Temple's inequality for the spin-1/2 XXZ model on a tree of five sites

The bonds ⟨ij⟩ are 1–2, 2–3, 2–4, 4–5. H = Σ J [SᵢˣSⱼˣ + SᵢʸSⱼʸ + Δ SᵢᶻSⱼᶻ], in the sector whose total Sᶻ is N below its maximum. Enclose the lowest eigenvalue E₀ for
  (a) N = 2; J = 8 on 2–4, 4 on 4–5 and 16 elsewhere; Δ = 1/2
  (b) N = 2; J = 4; Δ = 4
  (c) N = 2; J = 4; Δ = 0

Bounds on energies and overlaps are rounded outwards (lower ones down, upper ones up). Percentages come from the rounded numbers as printed.

(a) Turn sites 2 and 5 by π about z, which reverses the sign of the transverse terms (Marshall). No off-diagonal element is positive, so by Perron–Frobenius some ground state is nonnegative and has every symmetry. Up to the site permutation (1 3), the amplitudes (with their weights) are ψ₁ on ↓↓↑↑↑ (2), ψ₂ on ↓↑↓↑↑ (1), ψ₃ on ↓↑↑↓↑ (2), ψ₄ on ↓↑↑↑↓ (2), ψ₅ on ↑↓↑↓↑ (1), ψ₆ on ↑↓↑↑↓ (1), ψ₇ on ↑↑↑↓↓ (1). The weight w counts the configurations that share an amplitude. H is symmetric for the squared norm Σ wψ², and ⟨H⟩ = Σ wψ(Hψ)/Σ wψ². On the amplitudes, H acts as
  (Hψ)₁ = −(1/2)ψ₁ − 8ψ₂ − 4ψ₃
  (Hψ)₂ = −16ψ₁ − (5/2)ψ₂
  (Hψ)₃ = −4ψ₁ − (3/2)ψ₃ − 2ψ₄ − 8ψ₅
  (Hψ)₄ = −2ψ₃ + (1/2)ψ₄ − 8ψ₆
  (Hψ)₅ = −16ψ₃ − (7/2)ψ₅ − 2ψ₆
  (Hψ)₆ = −16ψ₄ − 2ψ₅ − (11/2)ψ₆ − 4ψ₇
  (Hψ)₇ = −4ψ₆ + (7/2)ψ₇

Delete row and column 3. What is left maps (2, 3, 2, 1, 4, 1) to (−25, −79/2, −31, −23/2, −60, −25/2), so none of its levels is below the smallest entry-by-entry ratio of the second vector to the first (Barta). By interlacing, the second level of these equations is at least β = −31/2. Then ⟨(H − E₀)(H − β)⟩ ≥ 0 gives E₀ ≥ ⟨H⟩ − σ²/(β − ⟨H⟩), for a state of variance σ² with ⟨H⟩ < β (Temple), while E₀ ≤ ⟨H⟩.

ψ = (1, 1, 2, 2, 3, 4, 1) has Hψ = (−33/2, −37/2, −35, −35, −101/2, −64, −25/2), and
  ⟨ψ|ψ⟩ = 2 + 1 + 8 + 8 + 9 + 16 + 1 = 45
  ⟨ψ|Hψ⟩ = −33 − 37/2 − 140 − 140 − 303/2 − 256 − 25/2 = −1503/2
  ⟨Hψ|Hψ⟩ = 1089/2 + 1369/4 + 2450 + 2450 + 10201/4 + 4096 + 625/4 = 50357/4
So ⟨H⟩ = (−1503/2)/45 = −167/10 = −16.7 and σ² = (50357/4)/45 − ((1503/2)/45)² ≈ 0.8711. In terms of the three sums, Temple's bound is (β⟨ψ|Hψ⟩ − ⟨Hψ|Hψ⟩)/(β⟨ψ|ψ⟩ − ⟨ψ|Hψ⟩), so E₀ ≥ [−(31/2)·(−1503/2) − 50357/4]/[−(31/2)·45 + 1503/2] = −941/54 ≥ −17.4260.

ψ = (5, 6, 10, 8, 14, 15, 3) has Hψ = (−181/2, −95, −163, −136, −239, −501/2, −99/2), and
  ⟨ψ|ψ⟩ = 50 + 36 + 200 + 128 + 196 + 225 + 9 = 844
  ⟨ψ|Hψ⟩ = −905 − 570 − 3260 − 2176 − 3346 − 7515/2 − 297/2 = −14163
  ⟨Hψ|Hψ⟩ = 32761/2 + 9025 + 53138 + 36992 + 57121 + 251001/4 + 9801/4 = 237857
So ⟨H⟩ = −14163/844 ≤ −16.7808 and σ² = 237857/844 − (14163/844)² ≈ 0.2257. Then E₀ ≥ [−(31/2)·(−14163) − 237857]/[−(31/2)·844 + 14163] ≥ −16.9570. This state's squared overlap with the ground state is at least (β − ⟨H⟩)/(β − E₀) (Eckart), and so by the lower bound at least 0.879.

Hence −16.9570 ≤ E₀ ≤ −16.7808, a gap of 1.6% of the trial energy's depth below the best unsymmetrized configuration (at −11/2). Numerically (uncertified) E₀ ≈ −16.7892, so the lower bound has 95% of the slack.

(b) Now
  (Hψ)₁ = −2ψ₂ − 2ψ₃
  (Hψ)₂ = −4ψ₁
  (Hψ)₃ = −2ψ₁ − 8ψ₃ − 2ψ₄ − 2ψ₅
  (Hψ)₄ = −2ψ₃ − 2ψ₆
  (Hψ)₅ = −4ψ₃ − 8ψ₅ − 2ψ₆
  (Hψ)₆ = −4ψ₄ − 2ψ₅ − 16ψ₆ − 2ψ₇
  (Hψ)₇ = −2ψ₆ + 8ψ₇

Delete row and column 6. What is left maps (1, 1, 4, 1, 5, 1) to (−10, −4, −46, −8, −56, 8), so β = −23/2.

ψ = (0, 0, 0, 0, 1, 4, 0) has Hψ = (0, 0, −2, −8, −16, −66, −8), and
  ⟨ψ|ψ⟩ = 1 + 16 = 17
  ⟨ψ|Hψ⟩ = −16 − 264 = −280
  ⟨Hψ|Hψ⟩ = 8 + 128 + 256 + 4356 + 64 = 4812
So ⟨H⟩ = −280/17 ≤ −16.4705 and σ² = 4812/17 − (280/17)² ≈ 11.7785. Then E₀ ≥ [−(23/2)·(−280) − 4812]/[−(23/2)·17 + 280] = −3184/169 ≥ −18.8403.

ψ = (0, 0, 1, 2, 4, 16, 1) has Hψ = (−2, 0, −20, −34, −68, −274, −24), and
  ⟨ψ|ψ⟩ = 2 + 8 + 16 + 256 + 1 = 283
  ⟨ψ|Hψ⟩ = −40 − 136 − 272 − 4384 − 24 = −4856
  ⟨Hψ|Hψ⟩ = 8 + 800 + 2312 + 4624 + 75076 + 576 = 83396
So ⟨H⟩ = −4856/283 ≤ −17.1590 and σ² = 83396/283 − (4856/283)² ≈ 0.2539. Then E₀ ≥ [−(23/2)·(−4856) − 83396]/[−(23/2)·283 + 4856] ≥ −17.2039. This state's squared overlap with the ground state is at least 0.992.

Hence −17.2039 ≤ E₀ ≤ −17.1590, a gap of 3.9% of the trial energy's depth below the best unsymmetrized configuration (at −16). Numerically E₀ ≈ −17.1749, so the lower bound has 65% of the slack.

(c) Now
  (Hψ)₁ = −2ψ₂ − 2ψ₃
  (Hψ)₂ = −4ψ₁
  (Hψ)₃ = −2ψ₁ − 2ψ₄ − 2ψ₅
  (Hψ)₄ = −2ψ₃ − 2ψ₆
  (Hψ)₅ = −4ψ₃ − 2ψ₆
  (Hψ)₆ = −4ψ₄ − 2ψ₅ − 2ψ₇
  (Hψ)₇ = −2ψ₆

Delete row and column 3. What is left maps (1, 1, 1, 1, 2, 1) to (−2, −4, −4, −4, −8, −4), so β = −4.

ψ = (1, 1, 2, 2, 3, 3, 1) has Hψ = (−6, −4, −12, −10, −14, −16, −6), and
  ⟨ψ|ψ⟩ = 2 + 1 + 8 + 8 + 9 + 9 + 1 = 38
  ⟨ψ|Hψ⟩ = −12 − 4 − 48 − 40 − 42 − 48 − 6 = −200
  ⟨Hψ|Hψ⟩ = 72 + 16 + 288 + 200 + 196 + 256 + 36 = 1064
So ⟨H⟩ = −200/38 = −100/19 ≤ −5.2631 and σ² = 1064/38 − (200/38)² ≈ 0.2992. Then E₀ ≥ [−4·(−200) − 1064]/[−4·38 + 200] = −11/2 = −5.5.

ψ = (4, 3, 8, 7, 10, 11, 4) has Hψ = (−22, −16, −42, −38, −54, −56, −22), and
  ⟨ψ|ψ⟩ = 32 + 9 + 128 + 98 + 100 + 121 + 16 = 504
  ⟨ψ|Hψ⟩ = −176 − 48 − 672 − 532 − 540 − 616 − 88 = −2672
  ⟨Hψ|Hψ⟩ = 968 + 256 + 3528 + 2888 + 2916 + 3136 + 484 = 14176
So ⟨H⟩ = −2672/504 = −334/63 ≤ −5.3015 and σ² = 14176/504 − (2672/504)² ≈ 0.0202. Then E₀ ≥ [−4·(−2672) − 14176]/[−4·504 + 2672] = −218/41 ≥ −5.3171. This state's squared overlap with the ground state is at least 0.988.

Hence −5.3171 ≤ E₀ ≤ −5.3015, a gap of 0.29% of the trial energy's depth below the best unsymmetrized configuration (at 0). Numerically E₀ ≈ −5.3044, so the lower bound has 81% of the slack.